The vorticity at which a superconducting disc nucleates in a non-uniform field

The linearized Ginzburg–Landau operator H = (−i∇ − A)² + 4r² acts on the continuum disc r < 1, with ∂ψ/∂r = 0 at r = 1. The field is B = 8 − 8r², plus a line of 2/3 flux quanta at the centre, where ψ vanishes, so A_φ = (2/3)/r + 4r − 2r³. Which angular factor e^(imφ) has the lowest level E, and what is E?

Bounds, including those on the potential, are rounded outwards (lower ones down, upper ones up). Gaps come from the printed numbers.

The enclosed flux is Φ = 2/3 + 4r² − 2r⁴ quanta, and sector m has the potential (m − Φ)²/r² + 4r². Since 2/3 ≤ Φ ≤ 8/3, any m < 0 or m > 3 has a higher potential everywhere than the nearer of those two, and can't be lowest. Put x = r² and write the radial function as r^|m − 2/3| f(x). For f > 0 obeying the boundary conditions, a sector's lowest level lies within the range of Hf/f (Barta). When its numerator and denominator are expanded in x^j(1 − x)^(n − j), with n the larger degree, Hf/f is a weighted mean of the ratios of their coefficients. Numerical solutions suggest separating the sectors at 4.51.

The potential alone exceeds 10.4 for m = 0.

m = 2: Hf = [−12x f″ − 28f′ − (32 − 76x + 48x² − 12x³)f]/3, with f′(1) = −(2/3)f(1).
  f = 27 − 43x + 48x² − 38x³ + 21x⁴ − 7x⁵ + x⁶, f′ = −43 + 96x − 114x² + 84x³ − 35x⁴ + 6x⁵,
  Hf/f = (340 − 412x − 172x² + 1876x³ − 3720x⁴ + 3692x⁵ − 2028x⁶ + 664x⁷ − 132x⁸ + 12x⁹)/(81 − 129x + 144x² − 114x³ + 63x⁴ − 21x⁵ + 3x⁶).
The ratios are 340/81 ≈ 4.20, 2648/600 ≈ 4.41, 8772/2028 ≈ 4.33, 17696/4086 ≈ 4.33, 23692/5385 ≈ 4.40, 21212/4800 ≈ 4.42, 12528/2889 ≈ 4.34, 4764/1131 ≈ 4.21, 1096/261 ≈ 4.20, 120/27 ≈ 4.44, all below 4.51.

m = 1: Hf = [−12x f″ − 16f′ − (8 − 64x + 48x² − 12x³)f]/3, with f′(1) = −(1/6)f(1).
  f = 60 − 81x + 97x² − 77x³ + 45x⁴ − 17x⁵ + 3x⁶, f′ = −81 + 194x − 231x² + 180x³ − 85x⁴ + 18x⁵,
  Hf/f = (816 − 944x + 400x² + 2072x³ − 5476x⁴ + 6508x⁵ − 4196x⁶ + 1548x⁷ − 348x⁸ + 36x⁹)/(180 − 243x + 291x² − 231x³ + 135x⁴ − 51x⁵ + 9x⁶).
The ratios are 816/180 ≈ 4.53, 6400/1377 ≈ 4.65, 22224/4827 ≈ 4.60, 46984/10122 ≈ 4.64, 65308/13932 ≈ 4.69, 60944/13014 ≈ 4.68, 38196/8232 ≈ 4.64, 15672/3393 ≈ 4.62, 3836/825 ≈ 4.65, 416/90 ≈ 4.62, all above 4.51.

m = 3: Hf = [−12x f″ − 40f′ − (56 − 88x + 48x² − 12x³)f]/3, with f′(1) = −(7/6)f(1).
  f = 27 − 49x + 48x² − 26x³ + 6x⁴, f′ = −49 + 96x − 78x² + 24x³,
  Hf/f = (448 + 128x − 3304x² + 6532x³ − 5516x⁴ + 2352x⁵ − 600x⁶ + 72x⁷)/(81 − 147x + 144x² − 78x³ + 18x⁴).
The ratios are 448/81 ≈ 5.53, 3264/420 ≈ 7.77, 6872/963 ≈ 7.14, 7612/1272 ≈ 5.98, 5812/1041 ≈ 5.58, 3284/522 ≈ 6.29, 1068/147 ≈ 7.27, 112/18 ≈ 6.22, all above 4.51.

So the ground state has m = 2. Polynomials fitted to flatten Hf/f about the numerical energies, checked exactly, for it and for m = 1, which lies about 0.297 higher:
degree | E ≥ | E ≤ | m = 1 level ≥ | ≤ | E's gap/splitting | seconds
3 | 2.9 | 5.3 | 3.7 | 5.2 | 8.1 | 0.01
4 | 4.06 | 4.57 | 4.45 | 4.77 | 1.7 | 0.01
6 | 4.325 | 4.341 | 4.6257 | 4.6350 | 0.054 | 0.02
8 | 4.33290 | 4.33316 | 4.63041 | 4.63059 | 8.8e-4 | 0.02
11 | 4.33303473 | 4.33303506 | 4.63050466 | 4.63050489 | 1.1e-6 | 0.04

The candidate sectors' lowest levels are about 12.067 (m = 0), 4.63050 (m = 1), 4.33303 (m = 2) and 6.470 (m = 3).

The lowest sector as B is scaled, with the flux line fixed:
factor | m | lower | upper
0.3 | 1 | 2.7005 | 2.7006
0.55 | 1 | 2.9963 | 2.9964
0.85 | 1 | 3.9357 | 3.9358
1 | 2 | 4.3330 | 4.3331
1.1 | 2 | 4.4396 | 4.4397